The order of the unnatural-parity 2p 4ℓ levels of charges −2, −1, +3 with masses 0.5, 1, ∞

Particles 1, 2 and 3 have charges −2, −1, +3 and masses 0.5, 1, ∞, and move in continuous space. With ħ = 1,
H = p₁² + p₂²/2 − 6/r₁ − 3/r₂ + 2/r₁₂,
where r₁ and r₂ are measured from particle 3.
Without the repulsion, the third Pᵉ, the second D° and the lowest Fᵉ levels coincide, in the shell 2p 4ℓ. Only the levels of parity (−1)^(L+1) are meant (ᵉ is even and ° odd), whose sectors have no s orbitals. In all these sectors the continuum starts at E∞ = −2.25, the 2p energy of the pair (1, 3). Prove in which order the levels lie, by enclosing their binding energies B = E∞ − E.

Bounds and intervals are rounded outwards (lower ends down, upper ends up). So are the percentages, which come from the printed intervals.

First-order perturbation theory, which proves no order, starts from B = 0.2813 and raises the energies by these amounts:
level | direct repulsion | B
Pᵉ | 0.3212 | −0.0399
D° | 0.3458 | −0.0645
Fᵉ | 0.3619 | −0.0806
It suggests the energy order Pᵉ < D° < Fᵉ.

A proof needs an upper bound on one level to fall below a lower bound on another. Bazley's projection replaces 1/r₁₂ by the inverse of the matrix of r₁₂ on j hydrogenic states, which by Cauchy–Schwarz lowers every level. It bounds B for each level and for the next one of its sector:
level | j | B ≤ | next level's B ≤ | exponents of r₁, r₂ in its trial function
Pᵉ | 13 | 0.0429 | 0.0255 | (1.5, 0.25) (1.7, 1.7)
D° | 16 | 0.0346 | 0.0217 | (1.5, 0.19) (1.7, 1.7)
Fᵉ | 13 | 0.0324 | 0.0206 | (1.5, 0.42) (1.2, 1.2)

With ρ the bound on the next level, Temple's inequality E ≥ ⟨H⟩ − σ²/(ρ − ⟨H⟩) turns a function of small variance σ² into a lower bound, and Lehmann's method picks the best one. Rayleigh–Ritz gives the upper bound. The functions are those exponentials times angular factors and polynomials of degree up to Ω in r₁, r₂, r₁₂. Some exponents were tuned beforehand with dozens of terms, which the times leave out. Brackets give the best interval for B so far, Bazley's bound included. A level is refined, up to Ω = 11 or 380 terms, only while its interval overlaps another's, and otherwise keeps its last one.
Ω = 2 (up to 16 terms, 0.1 s): Pᵉ [0.0385, 0.0429], D° [0.0317, 0.0346], Fᵉ [0.03133, 0.03231]. In energy, this puts Pᵉ below D° and Fᵉ.
Ω = 3 (up to 38 terms, 0.2 s): D° [0.0328, 0.0346], Fᵉ [0.03176, 0.03192]. In energy, this puts D° below Fᵉ.

So the energies obey Pᵉ < D° < Fᵉ. Between neighbours whose order is proved, B falls by 10 to 24% from Pᵉ to D° and 2.6 to 8.3% from D° to Fᵉ. First order has every proved pair right.